A spin-8 Bose gas with collision energies 4, 5, 5, 0, 1, 1, 7, 0, 8: bounds for all particle numbers

N bosons of spin f = 8 share one spatial mode, so each has 17 states. With n_F the number of pairs of total spin F = 0, 2, 4, 6, 8, 10, 12, 14, 16,
H = 4 n₀ + 5 n₂ + 5 n₄ + n₈ + n₁₀ + 7 n₁₂ + 8 n₁₆.
Bound the ground-state energy E_N for every N, and the energy per pair e = lim 2E_N/N².

Bounds are rounded outwards (lower ones down, upper ones up), and the certificate's constant and x_F terms down. Gaps and percentages come from the printed numbers, and pair fractions are rounded to sum to 1.

The energy per pair is linear in the fractions x_F of pairs with each F, and any condensate bounds it from above. In one Zeeman state the x_F are squared Clebsch–Gordan coefficients, and the energies are about 8 for |8⟩, 4.129 for |7⟩, 5.644 for |6⟩, 4.318 for |5⟩, 3.892 for |4⟩, 3.480 for |3⟩, 4.036 for |2⟩, 4.173 for |1⟩ and 4.149 for |0⟩. The lowest has x = (0, 0, 0, 1386/7429, 264/2185, 858/7429, 14300/114057, 1001/6417, 30576/103385). Among all superpositions of two Zeeman states, the following have the two lowest interior minima. The state √p |7⟩ + √(1 − p) |2⟩ has at most (128/31) p² + 4.0357 (1 − p)² + 2.1802 p(1 − p), which is at most 2.586 at p = 0.492. The state √p |3⟩ + √(1 − p) |−3⟩ has at most 3.4800 p² + 3.4800 (1 − p)² + 3.5472 p(1 − p), which is at most 2.627 at p = 1/2. Varying all 17 amplitudes gives e ≤ 2.408, with x ≈ (<10⁻⁴, 0.0420, 0.0837, 0.0762, 0.0745, 0.2477, 0.0459, 0.2881, 0.1419).

For k = 1, …, 16, the rank-k multipole's square, N + 2 Σ R_k(F) n_F with the 6j symbol R_k(F) = 17{8 8 F; 8 8 k}, isn't negative. So G_k = Σ R_k(F) x_F ≥ −1/(N − 1), which tends to 0. Minimizing over the x_F under such conditions bounds e from below. Start from e ≥ 0 at x₆ = 1, and each time impose the violated one that gains most. Only the closest runners-up are named, and bounds come from the unrounded minima.
1. G₄ = (8892 x₀ + 5421 x₂ − 217 x₄ − 3759 x₆ − 2466 x₈ + 1885 x₁₀ + 3081 x₁₂ − 2535 x₁₄ + 2704 x₁₆)/8892 is −0.423 there. Imposing G₄ ≥ 0 gives e ≥ 0.573, at x₁₀ = 39/68 and x₁₄ = 29/68. In its place, G₁ (which was −0.71) would give no gain, G₆ (which was −0.10) would give no gain and G₇ (which was −0.21) would give no gain.
2. G₅ = (−65208 x₀ − 28457 x₂ + 18326 x₄ + 24409 x₆ − 8844 x₈ − 21593 x₁₀ + 14586 x₁₂ + 5577 x₁₄ + 10816 x₁₆)/65208 is −0.153 there. Imposing G₅ ≥ 0 gives e ≥ 1.451, at x₆ ≈ 0.363, x₁₀ ≈ 0.502 and x₁₂ ≈ 0.135. In its place, G₉ (which was −0.11) would give 0.926, G₂ (which was −0.32) would give 0.821 and G₁₀ (which was −0.041) would give 0.614.
3. G₉ = (−17480 x₀ + 5175 x₂ + 690 x₄ − 3915 x₆ + 5084 x₈ − 5309 x₁₀ + 5110 x₁₂ + 2761 x₁₄ + 64 x₁₆)/17480 is −0.194 there. Imposing G₉ ≥ 0 gives e ≥ 1.783, at x₂ ≈ 0.340, x₆ ≈ 0.438, x₁₀ ≈ 0.082 and x₁₄ ≈ 0.140. In its place, G₁ (which was −0.36) would give 1.746.
4. G₃ = (−1596 x₀ − 1211 x₂ − 469 x₄ + 301 x₆ + 714 x₈ + 505 x₁₀ − 231 x₁₂ − 735 x₁₄ + 784 x₁₆)/1596 is −0.214 there. Imposing G₃ ≥ 0 gives e ≥ 1.932, at x₆ ≈ 0.120, x₈ ≈ 0.066, x₁₀ ≈ 0.326, x₁₂ ≈ 0.220 and x₁₄ ≈ 0.268. In its place, G₁ (which was −0.59) would give 1.787.
5. G₂ = (2280 x₀ + 1999 x₂ + 1390 x₄ + 565 x₆ − 300 x₈ − 965 x₁₀ − 1126 x₁₂ − 415 x₁₄ + 1600 x₁₆)/2280 is −0.27 there. Imposing G₂ ≥ 0 gives e ≥ 2.027, at x₂ ≈ 0.141, x₆ ≈ 0.289, x₈ ≈ 0.111, x₁₀ ≈ 0.218, x₁₂ ≈ 0.142 and x₁₄ ≈ 0.099. In its place, G₁ (which was −0.054) would give 1.990.
6. G₁ = (−72 x₀ − 69 x₂ − 62 x₄ − 51 x₆ − 36 x₈ − 17 x₁₀ + 6 x₁₂ + 33 x₁₄ + 64 x₁₆)/72 is −0.39 there. Imposing G₁ ≥ 0 gives e ≥ 2.224, at x₂ ≈ 0.071, x₆ ≈ 0.146, x₈ ≈ 0.059, x₁₀ ≈ 0.235, x₁₂ ≈ 0.070, x₁₄ ≈ 0.284 and x₁₆ ≈ 0.135. In its place, G₁₀ (which was −0.052) would give 2.145.
7. G₁₀ ≈ x₀ − 0.4232 x₂ + 0.212 x₄ − 0.0932 x₆ + 0.0551 x₈ − 0.1218 x₁₀ + 0.343 x₁₂ + 0.0667 x₁₄ + 0.0009 x₁₆ is −0.0260 there. Imposing G₁₀ ≥ 0 gives e ≥ 2.284, at x₀ ≈ 0.012, x₂ ≈ 0.057, x₆ ≈ 0.142, x₈ ≈ 0.078, x₁₀ ≈ 0.213, x₁₂ ≈ 0.082, x₁₄ ≈ 0.280 and x₁₆ ≈ 0.136.
All 16 now hold. As Σ x_F = 1,
4 x₀ + 5 x₂ + 5 x₄ + x₈ + x₁₀ + 7 x₁₂ + 8 x₁₆ ≥ 2.284 + 8.323 G₄ + 4.639 G₅ + 3.577 G₉ + 1.952 G₃ + 1.604 G₂ + 0.355 G₁ + 2.312 G₁₀ + 0.8854 x₄,
so for every N, 2.284 N(N − 1) − 22.762 N ≤ 2E_N ≤ 2.408 N(N − 1). This certificate is rounded.

Unrounded, the best condensate has, for k ≤ 8, G₁ ≈ 0, G₂ ≈ 0.017, G₃ ≈ 0, G₄ ≈ 0.00016, G₅ ≈ 0, G₆ ≈ 0.072, G₇ ≈ 0.19, G₈ ≈ 0.080. With its energy rounded up to 2.408, the excess of 0.124 over 2.284 comes from the certificate's terms (multiplier times value in the unrounded state), led by 0.8854·0.0837 for x₄ (60%), 1.604·0.0166 for G₂ (21%), 3.577·0.00458 for G₉ (13%) and 2.312·0.00190 for G₁₀ (4%).

Any q of the bosons have at least the q-particle ground energy, so that energy per pair also bounds e. It can be taken for the plain H, or after subtracting the best multiples of the G_k.
q | levels | e ≥, plain | e ≥, with G_k | gap | time
2 | 9 | 0.000 | 2.284 | 10% | 2 ms
3 | 41 | 0.607 | 2.284 | 10% | 0.3 s
4 | 177 | 1.068 | 2.284 | 10% | 0.8 s
Gaps are shares of 551/153 − 2.408, the gain over the mean pair energy. So 2.284 ≤ e ≤ 2.408. With the energy capped at that upper bound, the linear program proves that the optimal condensate has x₀ ≤ 0.037 and a spin per boson, √(72 G₁), of at most 5.00.

At finite N, the bounds on E_N are:
N | ≥ (same certificate) | ≥ (linear program at this N) | ≤ (diagonalization) | ≤ (condensate)
4 | −31.9 | 0.0 | 6.5 | 14.5
5 | −34.1 | 1.2 | 12.9 | 24.1
6 | −34.1 | 3.1 | 21.4 | 36.2
8 | −27.1 | 10.3 | 47.5 | 67.5